6 repelling beads joined by 7 springs

Classical beads a to f move in three dimensions. Each of the springs ab, ad, af, bc, bf, cd, ce has the energy r²/2, and each of the 15 pairs of beads adds 1/r, r being their distance. Springs can cross. Enclose the lowest energy E₀.

Bounds are rounded outwards (lower ones down, upper ones up), the best c down, and energies in other dimensions up. Gaps come from the printed bounds.

For any w > 0, 1/r ≥ m(w) − wr²/2 with m = (3/2)w^(1/3), and equality at w = 1/r³. Giving each pair a weight w leaves Σ m(w) plus a quadratic form in the positions, with the matrix Ω = L − L(w), where L is the springs' graph Laplacian and L(w) that of the weights. So Ω ⪰ 0 proves E₀ ≥ Σ m(w).

Equal weights. The degrees are 3, 3, 3, 2, 1, 2, and det(λ − L) = λ(λ − 3)(λ⁴ − 11λ³ + 40λ² − 54λ + 22). Its lowest nonzero root, 0.7216, must cover the eigenvalue 6w of L(w), so w = 0.1202 (rounded down) and E₀ ≥ 11.10.

Paths. There are 7, 6, 2 pairs at graph distances D = 1, 2, 3. Try w = c/D³. By Cauchy–Schwarz a pair's r² is at most D times the sum of r² along a shortest path, so it loads each spring there by c/D², shared equally among such paths. The loads, divided by c, are
bc: 1 + 3/4 + (3/2)/9 = 1.9167
ce: 1 + 2/4 + 2/9 = 1.7222
ad cd: 1 + 2/4 + (1/2)/9 = 1.5556
bf: 1 + 1/4 + 1/9 = 1.3611
ab: 1 + 1/4 + (1/2)/9 = 1.3056
af: 1 + 1/4 = 1.25
Loads up to 1 keep Ω ⪰ 0, so c ≈ 0.5217. The unrounded c gives m ≈ 1.2076, 0.6038, 0.4025 and E₀ ≥ 12.88. Testing Ω directly allows c = 0.6282, for 13.70.

Free weights. E is convex in the Gram matrix of the beads, so its minimum in 5 dimensions is easy to find, and its unrounded distances give the best w, here rounded down.
pairs | D | r | w | m
ab | 1 | 1.057 | 0.846 | 1.41867
ad | 1 | 1.191 | 0.591 | 1.25879
af | 1 | 1.076 | 0.802 | 1.39364
bc | 1 | 1.316 | 0.438 | 1.13915
bf | 1 | 1.109 | 0.733 | 1.35246
cd | 1 | 1.204 | 0.573 | 1.24588
ce | 1 | 1.213 | 0.56 | 1.23639
ac | 2 | 1.814 | 0.167 | 0.82603
bd | 2 | 1.547 | 0.269 | 0.96830
be | 2 | 2.423 | 0.0703 | 0.61907
cf | 2 | 2.383 | 0.0738 | 0.62918
de | 2 | 2.254 | 0.0873 | 0.66542
df | 2 | 2.187 | 0.0955 | 0.68563
ae | 3 | 3.027 | 0.036 | 0.49529
ef | 3 | 3.528 | 0.0227 | 0.42472
Ω has the diagonal 0.558, 0.644, 1.188, 0.384, 0.224, 0.273, and exact elimination finds only the positive pivots 0.558, 0.601, 0.695, 0.002, 0.0006. So E₀ ≥ 14.3586. Weights of 14 digits (<0.01 s) give 14.364220, and with the best of 150 descents in 3D,
14.364220 ≤ E₀ ≤ 14.364221.

Relative to the upper bound, the gap is 23% with equal weights, 10% with paths, 4.6% with the best c and under 0.0001% with free weights. The relaxed optimum spans 2 dimensions (numerically), with Σx² = 8.06, 1.66 along its principal axes. In a ground state the form ½ Σ Ω_ij x_i·x_j of the 14-digit weights can't exceed their gap, 1×10⁻⁶. Past its lowest 3, the eigenvalues of that Ω exceed 0.51, so the squared distances from a plane sum to at most 4×10⁻⁶. In 1D the best found is 15.662.